Temple's inequality by Wick ordering in two dimensions

(a) A particle in two dimensions has H = −∇² + V with V = x⁴/10 + y⁴/10 − xy²/2 + x² + y² (ħ²/2m = 1). E₀ is its lowest energy. Enclose E₀ from the mean and variance of H in a Gaussian.
(b) As in (a), with V = x⁴/2 + y⁴/10 − xy²/2 + x² + y².
(c) As in (a), with V = x⁴ + y⁴/10 − xy²/2 + x² + y².

Bounds are rounded outwards (lower ones down, upper ones up), and energy variances are rounded up. Gaps and percentages come from the rounded numbers as printed.

(a) The ground state is unchanged by every reversal of coordinates that keeps V; let E₁ be the next such level. With V₀ = x² + 9y²/16,
  V − V₀ = (1/10)(x² − 5y²/6)² + (11/360)(y² − 45/44)² + (1/6)(xy − 3y/2)² + y²/8 − 45/1408
V₀'s first such excited state is the one that grows as x times its Gaussian, at 1 + 3/4 + 2 = 15/4, so E₁ ≥ 15/4 − 45/1408 > 37/10 = ρ. If E₁ ≥ ρ, then (H − E₀)(H − ρ) ≥ 0, so a state of mean energy η < ρ and variance σ² gives Temple's bounds η − σ²/(ρ − η) ≤ E₀ ≤ η.

If a Gaussian φ² gives x the variance α, the Wick powers :x²: = x² − α, :x³: = x³ − 3αx and :x⁴: = x⁴ − 6αx² + 3α² are orthogonal, with ⟨(:xⁿ:)²⟩ = n!αⁿ. Mixed powers are their products. In them, the constant term of Hφ/φ is η and the rest gives σ².

Take φ = e^(−x²/2 − y²/2), with variances (1/2, 1/2). Then
  Hφ/φ = x⁴/10 + y⁴/10 − xy²/2 + 2
    = (1/10):x⁴: + (1/10):y⁴: − (1/2):xy²: + (3/10):x²: + (3/10):y²: − (1/4):x: + 43/20
  σ² = (1/10)²(3/2) + (1/10)²(3/2) + (1/2)²(1/4) + (3/10)²(1/2) + (3/10)²(1/2) + (1/4)²(1/2) ≤ 0.214
with 29% of that from :xy²:. So η = 43/20 and E₀ ≥ 43/20 − 0.214/(37/10 − 43/20) = 6237/3100 > 2.011.

Take φ = e^(−3x²/5 − 3y²/5), with variances (5/12, 5/12). Then
  Hφ/φ = x⁴/10 + y⁴/10 − xy²/2 − 11x²/25 − 11y²/25 + 12/5
    = (1/10):x⁴: + (1/10):y⁴: − (1/2):xy²: − (19/100):x²: − (19/100):y²: − (5/24):x: + 171/80
  σ² = (1/10)²(625/864) + (1/10)²(625/864) + (1/2)²(125/864) + (19/100)²(25/72) + (19/100)²(25/72) + (5/24)²(5/12) ≤ 0.0938
with 39% of that from :xy²:. So η = 171/80 and E₀ ≥ 171/80 − 0.0938/(37/10 − 171/80) > 2.077.

So 2.077 ≤ E₀ ≤ 2.138, a gap of 2.9% of the zero-point energy. Numerically (uncertified) E₀ ≈ 2.1140. On the same scale the lower bounds 2.011 and 2.077 miss it by 4.9% and 1.8%, and the upper bounds 2.150 and 2.138 by 1.7% and 1.1%.

(b) With V₀ = 16x²/9 + 4y²/9,
  V − V₀ = (1/2)(x² − y²/3 − 7/9)² + (2/45)(y² − 5/12)² + (1/3)(xy − 3y/4)² + 7y²/48 − 67/216
V₀'s first such excited state is the one that grows as x times its Gaussian, at 4/3 + 2/3 + 8/3 = 14/3, so E₁ ≥ 14/3 − 67/216 > 43/10 = ρ.

Take φ = e^(−x² − y²/2), with variances (1/4, 1/2). Then
  Hφ/φ = x⁴/2 + y⁴/10 − xy²/2 − 3x² + 3
    = (1/2):x⁴: + (1/10):y⁴: − (1/2):xy²: − (9/4):x²: + (3/10):y²: − (1/4):x: + 387/160
  σ² = (1/2)²(3/32) + (1/10)²(3/2) + (1/2)²(1/8) + (9/4)²(1/8) + (3/10)²(1/2) + (1/4)²(1/4) ≤ 0.764
with 83% of that from :x²:. So η = 387/160 and E₀ ≥ 387/160 − 0.764/(43/10 − 387/160) > 2.012.

Take φ = e^(−3x²/4 − 5y²/8), with variances (1/3, 2/5). Then
  Hφ/φ = x⁴/2 + y⁴/10 − xy²/2 − 5x²/4 − 9y²/16 + 11/4
    = (1/2):x⁴: + (1/10):y⁴: − (1/2):xy²: − (1/4):x²: − (129/400):y²: − (1/5):x: + 2323/1000
  σ² = (1/2)²(8/27) + (1/10)²(384/625) + (1/2)²(8/75) + (1/4)²(2/9) + (129/400)²(8/25) + (1/5)²(1/3) ≤ 0.168
with 44% of that from :x⁴:. So η = 2323/1000 and E₀ ≥ 2323/1000 − 0.168/(43/10 − 2323/1000) > 2.238.

So 2.238 ≤ E₀ ≤ 2.323, a gap of 3.7% of the zero-point energy. Numerically (uncertified) E₀ ≈ 2.2961. On the same scale the lower bounds 2.012 and 2.238 miss it by 12% and 2.5%, and the upper bounds 2.419 and 2.323 by 5.4% and 1.2%.

(c) With V₀ = 9x²/4 + 9y²/16,
  V − V₀ = (x² − y²/8 − 5/8)² + (27/320)(y² + 5/27)² + (1/4)(xy − y)² − 85/216
V₀'s first such excited state is the one that grows as x times its Gaussian, at 3/2 + 3/4 + 3 = 21/4, so E₁ ≥ 21/4 − 85/216 > 24/5 = ρ.

Take φ = e^(−x² − y²/2), with variances (1/4, 1/2). Then
  Hφ/φ = x⁴ + y⁴/10 − xy²/2 − 3x² + 3
    = :x⁴: + (1/10):y⁴: − (1/2):xy²: − (3/2):x²: + (3/10):y²: − (1/4):x: + 201/80
  σ² = (3/32) + (1/10)²(3/2) + (1/2)²(1/8) + (3/2)²(1/8) + (3/10)²(1/2) + (1/4)²(1/4) ≤ 0.482
with 58% of that from :x²:. So η = 201/80 and E₀ ≥ 201/80 − 0.482/(24/5 − 201/80) > 2.301.

Take φ = e^(−9x²/10 − 3y²/5), with variances (5/18, 5/12). Then
  Hφ/φ = x⁴ + y⁴/10 − xy²/2 − 56x²/25 − 11y²/25 + 3
    = :x⁴: + (1/10):y⁴: − (1/2):xy²: − (43/75):x²: − (19/100):y²: − (5/24):x: + 2141/864
  σ² = (625/4374) + (1/10)²(625/864) + (1/2)²(125/1296) + (43/75)²(25/162) + (19/100)²(25/72) + (5/24)²(5/18) ≤ 0.25
with 57% of that from :x⁴:. So η = 2141/864 and E₀ ≥ 2141/864 − 0.25/(24/5 − 2141/864) > 2.370.

So 2.370 ≤ E₀ ≤ 2.479, a gap of 4.5% of the zero-point energy. Numerically (uncertified) E₀ ≈ 2.4492. On the same scale the lower bounds 2.301 and 2.370 miss it by 6.1% and 3.2%, and the upper bounds 2.513 and 2.479 by 2.6% and 1.2%.